Testing a bound from the variance for a quadratic-plus-quartic potential in four dimensions

(a) A particle in four dimensions has H = −∇² + V with V = r⁴/2 + 9r² (ħ²/2m = 1). E₀ is its lowest energy with angular momentum ℓ = 2. Writing ψ = r²Yf(r), with Y a spherical harmonic, makes f a radial function in 8 dimensions, with ∇²f = f″ + 7f′/r and weight r⁷. The state f = φ = e^(−13r²/8) has mean energy η and variance σ². Let C = η − σ. Prove or refute the claim E₀ ≥ C.
(b) A particle in four dimensions has H = −∇² + V with V = r⁴ + 9r² (ħ²/2m = 1). The state f = φ = e^(−7r²/4) has mean energy η and variance σ². The rest is as in (a).
(c) A particle in four dimensions has H = −∇² + V with V = 4r⁴ + 9r² (ħ²/2m = 1). The state f = φ = e^(−9r²/4) has mean energy η and variance σ². The rest is as in (a).

Bounds are rounded outwards (lower ones down, upper ones up), energy variances are rounded up, and in the proof C is rounded towards E₀. Gaps and percentages come from the rounded numbers as printed.

(a) For f = φ = e^(−13r²/8), (H − 26)f = (r⁴/2 − 25r²/16)φ. Averaging over the normalized φ², ⟨rⁿ⁺²⟩/⟨rⁿ⟩ = 2(n + 8)/13, so ⟨r²⟩ = 16/13, ⟨r⁴⟩ = 320/169, ⟨r⁶⟩ = 7680/2197 and ⟨r⁸⟩ = 215040/28561. Then
  (f, (H − 26)f) = ⟨r⁴/2 − 25r²/16⟩ = 160/169 − 25/13 = −165/169
  ‖(H − 26)f‖² = ⟨r⁸/4 − 25r⁶/16 + 625r⁴/256⟩ = 53760/28561 − 12000/2197 + 3125/676 = 119165/114244
so η = 26 − 165/169 = 4229/169 and σ² = 119165/114244 − (165/169)² < 0.0899. Exactly, σ² = 10265/114244, so C = 4229/169 − √(10265/114244) < 24.724. Some point of the spectrum lies within σ of η, but it need not be the lowest.

For real W(r), integrating ‖f′ + Wf‖² by parts gives H = A†A + U, with A = d/dr + W and U = V + div W − W², where div W = W′ + 7W/r (it is enough to treat f that vanish near r = 0). As A†A ≥ 0, E₀ ≥ inf U, and a number lies under U if the difference can be written with no negative term. With W = ar, U = r⁴/2 + (9 − a²)r² + 8a, and inf U is largest near a = 3.20. For W = 16r/5,
  div W = 128/5 and W² = 256r²/25
  U = r⁴/2 − 31r²/25 + 128/5
  U − 1241/50 = r⁴/2 − 31r²/25 + 39/50 = (1/2)(r² − 31/25)² + 7/625 ≥ 0
so E₀ ≥ 1241/50 = 24.82. That exceeds C, so the claim is true here. From above, E₀ ≤ η.

So 24.820 ≤ E₀ ≤ 25.024, a gap of 0.82% of the height above the bottom of the well. Numerically (uncertified) E₀ ≈ 25.0204. On the same scale the lower bound misses it by 0.80%, and the upper by 0.014%. C ≈ 24.7239 lies below the numerical E₀ by 1.2% of that scale. The next level in this sector is near 38.4, against η ≈ 25.0.

(b) For f = φ = e^(−7r²/4), (H − 28)f = (r⁴ − 13r²/4)φ. Averaging over the normalized φ², ⟨rⁿ⁺²⟩/⟨rⁿ⟩ = (n + 8)/7, so ⟨r²⟩ = 8/7, ⟨r⁴⟩ = 80/49, ⟨r⁶⟩ = 960/343 and ⟨r⁸⟩ = 1920/343. Then
  (f, (H − 28)f) = ⟨r⁴ − 13r²/4⟩ = 80/49 − 26/7 = −102/49
  ‖(H − 28)f‖² = ⟨r⁸ − 13r⁶/2 + 169r⁴/16⟩ = 1920/343 − 6240/343 + 845/49 = 1595/343
so η = 28 − 102/49 = 1270/49 and σ² = 1595/343 − (102/49)² = 761/2401. So C = 1270/49 − √(761/2401) < 25.356.

With W = ar, U = r⁴ + (9 − a²)r² + 8a, and inf U is largest near a = 3.37. For W = 10r/3,
  div W = 80/3 and W² = 100r²/9
  U = r⁴ − 19r²/9 + 80/3
  U − 511/20 = r⁴ − 19r²/9 + 67/60 = (r² − 19/18)² + 1/405 ≥ 0
so E₀ ≥ 511/20 = 25.55. That exceeds C, so the claim is true here. From above, E₀ ≤ η.

So 25.550 ≤ E₀ ≤ 25.919, a gap of 1.4% of the height above the bottom of the well. Numerically (uncertified) E₀ ≈ 25.9057. On the same scale the lower bound misses it by 1.4%, and the upper by 0.051%. C ≈ 25.3554 lies below the numerical E₀ by 2.1% of that scale. The next level in this sector is near 40.5, against η ≈ 25.9.

(c) For f = φ = e^(−9r²/4), (H − 36)f = (4r⁴ − 45r²/4)φ. Averaging over the normalized φ², ⟨rⁿ⁺²⟩/⟨rⁿ⟩ = (n + 8)/9, so ⟨r²⟩ = 8/9, ⟨r⁴⟩ = 80/81, ⟨r⁶⟩ = 320/243 and ⟨r⁸⟩ = 4480/2187. Then
  (f, (H − 36)f) = ⟨4r⁴ − 45r²/4⟩ = 320/81 − 10 = −490/81
  ‖(H − 36)f‖² = ⟨16r⁸ − 90r⁶ + 2025r⁴/16⟩ = 71680/2187 − 3200/27 + 125 = 85855/2187
so η = 36 − 490/81 = 2426/81 and σ² = 85855/2187 − (490/81)² < 2.67. Exactly, σ² = 17465/6561, so C = 2426/81 − √(17465/6561) < 28.32.

With W = ar, U = 4r⁴ + (9 − a²)r² + 8a, and inf U is largest near a = 4.10. For W = 4r,
  div W = 32 and W² = 16r²
  U = 4r⁴ − 7r² + 32
  U − 463/16 = 4r⁴ − 7r² + 49/16 = 4(r² − 7/8)² ≥ 0
so E₀ ≥ 463/16 > 28.93. That exceeds C, so the claim is true here. From above, E₀ ≤ η.

So 28.93 ≤ E₀ ≤ 29.96, a gap of 3.5% of the height above the bottom of the well. Numerically (uncertified) E₀ ≈ 29.851. On the same scale the lower bound misses it by 3.1%, and the upper by 0.37%. C ≈ 28.319 lies below the numerical E₀ by 5.1% of that scale. The next level in this sector is near 48.8, against η ≈ 30.0.